Sturmian bounds for H₈⁷⁺ as a piece of the square lattice

Nuclei 1–8, each of charge 1, are fixed in the xy plane at (0,1), (1,0), (1,1), (2,1), (2,2), (3,0), (3,1) and (4,1), in units of 0.8. An electron in ℝ³, at distances r₁, …, r₈ from them, has H = −½Δ − 1/r₁ − … − 1/r₈ in atomic units. We enclose its ground energy E.

Bounds are rounded outwards (lower ones down, upper ones up), and the ratios Mv/v up for E's lower bound and down for its upper one. Gaps and percentages of −E come from the printed bounds.

The point group C₂v makes the sites within {1,8}, {2,6} and {3,7} equivalent. The table gives the distances Rᵢⱼ, the potential of the other charges Zⱼ, and ⟨H⟩ (rounded up) in each nucleus's own 1s orbital. Distances, overlaps and matrices are shown rounded, but used unrounded.
site | to 1 | to 2 | to 3 | to 4 | to 5 | to 6 | to 7 | to 8 | Σ Zⱼ/Rᵢⱼ | 1s energy
1 | 0 | 1.13 | 0.8 | 1.6 | 1.79 | 2.53 | 2.4 | 3.2 | 4.44 | −4.15
2 | 1.13 | 0 | 0.8 | 1.13 | 1.79 | 1.6 | 1.79 | 2.53 | 5.16 | −4.64
3 | 0.8 | 0.8 | 0 | 0.8 | 1.13 | 1.79 | 1.6 | 2.4 | 6.23 | −5.05
4 | 1.6 | 1.13 | 0.8 | 0 | 0.8 | 1.13 | 0.8 | 1.6 | 6.77 | −5.38
5 | 1.79 | 1.79 | 1.13 | 0.8 | 0 | 1.79 | 1.13 | 1.79 | 5.25 | −4.73
Site 4 gives E ≤ −5.38, and merging all 8 units of charge gives E ≥ −32.

In the inner product of −½Δ + k²/2, k/rᵢ = Σₙ Pᵢₙ/n, where Pᵢₙ projects on the n² Sturmians of shell n about site i (hydrogen orbitals, all with exponent k). So H ≥ −k²/2 exactly when K = Σ ZᵢPᵢₙ/n is at most k (Birman–Schwinger). Past shell N, replacing 1/n by 1/(N+1) raises K and gives a lower bound on E, while replacing it by 0 gives an upper bound. As Σₙ Pᵢₙ = 1, either leaves a finite matrix.

For N = 1, K ≤ 4 + ½Σ ZᵢPᵢ₁, and that sum's nonzero eigenvalues are those of Mᵢⱼ = S(Rᵢⱼ)Zⱼ, with the overlap S(R) = (1+kR)e^(−kR). For a positive v, the top one lies between the least and greatest (Mv)ᵢ/vᵢ (Collatz–Wielandt). At k = 4.7, S(0.8) = 0.111, S(1.13) = 0.031, S(1.6) = 0.0046, S(1.79) = 0.0021 and the rest are under 0.0005. Here are M, with its columns summed over equivalent sites, and a v:
M | 1,8 | 2,6 | 3,7 | 4 | 5 | v | Mv/v
1 | 1.000 | 0.031 | 0.111 | 0.005 | 0.002 | 1 | 1.265
2 | 0.031 | 1.005 | 0.113 | 0.031 | 0.002 | 1 | 1.326
3 | 0.111 | 0.113 | 1.005 | 0.111 | 0.031 | 2 | 1.243
4 | 0.009 | 0.062 | 0.222 | 1 | 0.111 | 2 | 1.313
5 | 0.004 | 0.004 | 0.062 | 0.111 | 1 | 1 | 1.355
So K ≤ 4 + 1.355/2 ≤ 4.7, and E ≥ −11.045.
For the upper bound, K ≥ Σ ZᵢPᵢ₁. At k = 2.4, S(0.8) = 0.428, S(1.13) = 0.246, S(1.6) = 0.104, S(1.79) = 0.072, S(2.4) = 0.021, S(2.53) = 0.016 and S(3.2) = 0.0040. Here are M, with its columns summed over equivalent sites, and a v:
M | 1,8 | 2,6 | 3,7 | 4 | 5 | v | Mv/v
1 | 1.004 | 0.262 | 0.449 | 0.104 | 0.072 | 6 | 2.511
2 | 0.262 | 1.104 | 0.500 | 0.246 | 0.072 | 8 | 2.469
3 | 0.449 | 0.500 | 1.104 | 0.428 | 0.246 | 11 | 2.420
4 | 0.208 | 0.492 | 0.856 | 1 | 0.428 | 13 | 2.419
5 | 0.145 | 0.145 | 0.492 | 0.428 | 1 | 9 | 2.444
So K reaches 2.419 ≥ 2.4, and E ≤ −2.88.

More shells, with k tuned, give these bounds in interval arithmetic. Only functions invariant under C₂v are needed, as the ground state is positive.
N | functions | tail 8/(N+1) | lower | upper | gap/(−E) | time
1 | 5 | 4 | −10.8 | −2.9 | 119% | 50 ms
2 | 18 | 8/3 | −7.50 | −4.57 | 44% | 30 ms
3 | 44 | 2 | −6.87 | −5.74 | 17% | 40 ms
4 | 86 | 8/5 | −6.73 | −6.32 | 6.2% | 50 ms
6 | 236 | 8/7 | −6.672 | −6.613 | 0.89% | 0.1 s
8 | 500 | 8/9 | −6.664 | −6.645 | 0.29% | 0.4 s
12 | 1498 | 8/13 | −6.6599 | −6.6548 | 0.077% | 5.1 s
13 | 1869 | 4/7 | −6.6596 | −6.6554 | 0.063% | 6.9 s
From N = 8 to 13 the gap falls like N^−3.1. The upper bound passes site 4's −5.38 by N = 3. An uncertified Ritz calculation in 344 Gaussians gives −6.6578.

A cut only misprices the weight beyond it. Here, uncertified, are the N = 13 trial state's weights ⟨Pᵢₙ⟩ in percent, the Gaussians' ⟨1/rᵢ⟩ = −∂E/∂Zᵢ, and the same derivative of the N = 2 lower bound.
site | n=1 | 2 | 3 | 4 | 5 | 6 | n>6 | ⟨1/rᵢ⟩ | at N=2
1 | 2.6 | 11.4 | 25.2 | 28.3 | 18.5 | 8.0 | 6.0 | 0.675 | 1.08
2 | 8.9 | 25.7 | 34.3 | 21.2 | 6.7 | 1.5 | 1.7 | 0.921 | 1.23
3 | 23.6 | 34.2 | 26.7 | 10.6 | 3.0 | 0.8 | 1.1 | 1.22 | 1.57
4 | 48.8 | 38.0 | 11.1 | 1.2 | 0.5 | 0.1 | 0.3 | 1.65 | 1.92
5 | 14.0 | 35.8 | 35.8 | 11.1 | 1.8 | 0.6 | 0.9 | 1.08 | 1.33
So ⟨−½Δ⟩ ≈ −6.658 + 2×0.675 + 2×0.921 + 2×1.22 + 1.65 + 1.08 ≈ 1.7. Cutting only some sites from 8 shells to 2 drops the lower bound from −6.664 to −7.035 for {1,8} (5.6% of −E), −6.834 for {2,6} (2.6%), −6.750 for {3,7} (1.3%), −6.702 for {5} (0.57%) and −6.672 for {4} (0.12%).

Changing the charge of {5}, at N = 8:
charge | E
0.25 | [−5.919, −5.900]
0.5 | [−6.155, −6.136]
0.75 | [−6.403, −6.384]
1 | [−6.664, −6.645]
1.25 | [−6.944, −6.924]
1.5 | [−7.248, −7.225]
E is concave in it, with slope −⟨1/r₅⟩. So the chords from 1 to 0.5 and 1.25 prove 0.98 ≤ ⟨1/r₅⟩ ≤ 1.20.